Stability against breakup of charges (+6, −3, −1, −2) of masses (∞, 10, 1, 1) in a plane

Four point charges move in a continuous plane, with H = Σ pᵢ²/2mᵢ + Σᵢ<ⱼ qᵢqⱼ/rᵢⱼ and ħ = 1. Particles 1 to 4 have charges +6, −3, −1, −2 and masses ∞, 10, 1, 1. E is the bottom of the spectrum. Labels such as 12 name groups of particles. Is there a bound state, and by how much?

All bounds are rounded outwards (lower ones down, upper ones up). Percentages come from the printed numbers and, except the first trial function's, are rounded down.

By the HVZ theorem the continuum starts at the lowest breakup into two fragments. A trial energy proves binding only against lower bounds on those. A fragment with no attraction counts as 0, and a pair with attraction −g/r and ν = 1/mᵢ + 1/mⱼ has −2g²/ν. Triples are bounded below by a verified local energy (Barta) or by their pairs. Upper bounds come from Gaussians or from their own breakups. Rounded outwards:
12: g = 18, ν = 0.1, energy −6480
13: g = 6, ν = 1, energy −72
14: g = 12, ν = 1, energy −288
123: [−6516.2, −6498.0], at least 0.27% below its pair 12
124: [−6568.0, −6553.0], at least 1.1% below its pair 12
134: [−327.1, −326.3], at least 13% below its pair 14

The breakups are:
fragments | their charges | energy
124 + 3 | +1, −1 | [−6568.0, −6553.0]
123 + 4 | +2, −2 | [−6516.2, −6498.0]
12 + 34 | +3, −3 | −6480
134 + 2 | +3, −3 | [−327.1, −326.3]
14 + 23 | +4, −4 | −288
13 + 24 | +5, −5 | −72
234 + 1 | −6, +6 | 0
The lowest is 124 + 3. If the lowest breakup has oppositely charged fragments, their 1/r tail binds them. Here every breakup is of that type. So the system is bound whatever a trial function gives.

A first trial function is exp(−Σ aᵢⱼrᵢⱼ²), with a₁₂ = 51000, a₁₃ = 1.9, a₁₄ = 57 and the rest zero. Its kinetic energy is Σaν ≈ (51000 × 0.1 + 1.9 × 1 + 57 × 1) ≈ 5160. Each ⟨1/r⟩ is √(2π/Ω), where Ω is the pair's resistance in a network of conductances aᵢⱼ: Ω₁₂ = 1.961×10⁻⁵, Ω₁₃ = 0.5263, Ω₁₄ = 0.01754, Ω₂₃ = 0.5263, Ω₂₄ = 0.01756, Ω₃₄ = 0.5439. The potential energy is −18 × 566.0 − 6 × 3.455 − 12 × 18.93 + 3 × 3.455 + 6 × 18.92 + 2 × 3.399 ≈ −10310. The total, about −5150, is 22% short of −6568.0.

Sums of such Gaussians, with every aᵢⱼ locally optimized as a random search adds terms, under a growing cap on their widths, give in ball arithmetic the upper bounds U. Margins are relative, and rounded down.
Gaussians | U | margin below −6568.0 | below −6553.0 (no proof) | seconds
1 | −5140 | −21.8% | −21.6% | 0.03
3 | −6450 | −1.80% | −1.58% | 0.1
8 | −6540 | −0.427% | −0.199% | 0.4
20 | −6553.9 | −0.215% | 0.0137% | 1.3
60 | −6555.9 | −0.185% | 0.0442% | 2.4
200 | −6556.2 | −0.180% | 0.0488% | 9.8
With one Gaussian, this search's gain over the function above is lost in the rounding.

The system is bound, as argued above. But U doesn't get below −6568.0, so no least binding energy is proved. A separate splitting of H into triples gives E ≥ −6574, so the binding energy is at most 21.0.

In the last trial state (⟨1/r⟩ is rounded so as to raise the energy, and ⟨r⟩ is uncertified):
pairs | qᵢqⱼ | ⟨1/r⟩ | ⟨r⟩ | ⟨r⟩ of the pair alone
12 | −18 | 719.89 | 0.00278 | 0.00278
13 | −6 | 6.3685 | 0.346 | 0.0833
14 | −12 | 24.046 | 0.0844 | 0.0417
23 | +3 | 6.3572 | 0.346 | –
24 | +6 | 23.809 | 0.0845 | –
34 | +2 | 5.1619 | 0.365 | –